Rydberg blockade on a 10-site patch of the triangular lattice, at detuning Δ = 2

10 atoms sit on a triangular grid of spacing 1 (dots are empty):
 1   2
   3   4
 5   6
   7   .
 8   9
   .  10
A radius of 1.3 blockades 15 pairs: 1–2, 1–3, 2–3, 2–4, 3–4, 3–5, 3–6, 4–6, 5–6, 5–7, 6–7, 7–8, 7–9, 8–9, 9–10. No such pair may be doubly excited. In units of half the Rabi frequency, H = −Σ σˣᵢ − Δk on the allowed configurations, where k counts excited atoms and Δ = 2. Bound the lowest energy E₀.

Bounds, including those on Hψ/ψ, ⟨k⟩ and the cliques' levels, are rounded outwards (lower ones down, upper ones up). Widths come from the printed bounds.

Keeping the blockade only inside the cliques {1,2,3}, {4}, {5,6,7}, {8}, {9,10} enlarges the space, which can only lower the energy. Each clique is then a superatom whose drive grows as √size, with lowest level −(2 + √(4 + 4×3))/2 = −3, −(2 + √(4 + 4×2))/2 > −2.733 and −(2 + √(4 + 4×1))/2 > −2.415, so E₀ ≥ −2×3 − 2.733 − 2×2.415 = −13.563.

Off-diagonal elements are ≤ 0, so E₀ ≥ min Hψ/ψ for any ψ > 0 (Barta). The N(k) configurations with k excitations leave at most F(k) atoms free to be excited. Take ψ = 1.36ᵏ. Then Hψ/ψ (last column) is lowest for an excited set that leaves the most free:
k | N | such a set | its free atoms | F | −k/1.36 − 2k − 1.36F ≥
0 | 1 | {} | {1…10} | 10 | −13.6
1 | 10 | {10} | {1…8} | 8 | −13.62
2 | 30 | {8,10} | {1…6} | 6 | −13.64
3 | 30 | {1,4,5} | {8,9,10} | 3 | −12.29
4 | 10 | {1,4,5,8} | {10} | 1 | −12.31
5 | 1 | {1,4,5,8,10} | {} | 0 | −13.68
So this ψ gives E₀ ≥ −13.68. From above, ψ = 3.5ᵏ weights the rows by N×12.25ᵏ ≈ 1, 123, 4502, 55,148, 225,188, 275,855. The unrounded weights give ⟨k⟩ ≥ 4.376, so E₀ ≤ −(2 + 2/3.5)⟨k⟩ ≤ −11.25.

Now let ψ be any function of k. Barta gives E₀ ≥ −12.72 if every ratio r(k) = ψ(k+1)/ψ(k) has F(k)r(k) ≤ 12.72 − 2k − k/r(k−1). Rounding each down:
  r(0) = 12.72/10 → 1.272
  r(1) = (12.72 − 2 − 1/1.272)/8 → 1.241
  r(2) = (12.72 − 4 − 2/1.241)/6 → 1.184
  r(3) = (12.72 − 6 − 3/1.184)/3 → 1.395
  r(4) = (12.72 − 8 − 4/1.395)/1 → 1.852
and finally 12.72 − 10 − 5/1.852 ≈ 0.020 ≥ 0. This is a tridiagonal eigenproblem with squared off-diagonals (k+1)F(k) = 10, 16, 18, 12, 5. Rayleigh's upper bound replaces F(k) by its mean (k+1)N(k+1)/N(k), giving 10, 2²×30/10 ≈ 12.0, 3²×30/30 ≈ 9.00, 4²×10/30 ≈ 5.33, 5²×1/10 ≈ 2.50.

Or each excited atom brings its own factor:
atoms | neighbours | factor | true occupation ≈
10 | 10: {9} | 2.14 | 0.85
1 | 1: {2,3} | 2.01 | 0.84
8 | 8: {7,9} | 2.12 | 0.84
2 | 2: {1,3,4} | 0.57 | 0.004
4 | 4: {2,3,6} | 2.01 | 0.84
5 | 5: {3,6,7} | 2.01 | 0.84
9 | 9: {7,8,10} | 0.34 | 0.003
6 | 6: {3,4,5,7} | 0.57 | 0.004
7 | 7: {5,6,8,9} | 0.34 | 0.003
3 | 3: {1,2,4,5,6} | 0.33 | 0.0002
Of the 82 configurations, none is worse than the first of these three:
  {2,6,9} excited, none free: −6 − 2/0.57 − 1/0.34 ≥ −12.450
  {2,6,8,10} excited, none free: −8 − 2/0.57 − 1/2.12 − 1/2.14 ≥ −12.448
  {9} excited, {1…6} free: −2 − 1/0.34 − 3×2.01 − 2×0.57 − 0.33 ≥ −12.442
So E₀ ≥ −12.450, against −13.68 with one factor.

Barta's and Rayleigh's bounds, each optimized separately, with parameters counted after symmetry and widths relative to the 2.10616 that driving provably gains below −10:
  ψ(k), from the two tridiagonal eigenvalues (5 parameters): [−12.7138, −11.3130], 67%
  a factor per excited atom (10 parameters): [−12.4343, −12.1041], 16%
  × a function of k (14 parameters): [−12.2167, −12.1049], 5.3%
  × a factor per free atom (21 parameters): [−12.1133, −12.1061], 0.34%
  × pair factors at distance 2 in the blockade graph (29 parameters): [−12.10653, −12.10616], 0.018%
  eigenvector (all 82 configurations): [−12.10617, −12.10616]

Eigenvectors also give E₀ ≥ −11.0712 at Δ = 1.75 and −13.175 at 2.25. By concavity in Δ, the ground state's ⟨k⟩ lies between 4(12.10616 − 11.0712) = 4.13984 and 4(13.175 − 12.10616) = 4.27536. So a measurement finds the one maximum independent set with probability ≥ ⟨k⟩ − 4 ≥ 0.13984 (numerically 0.43).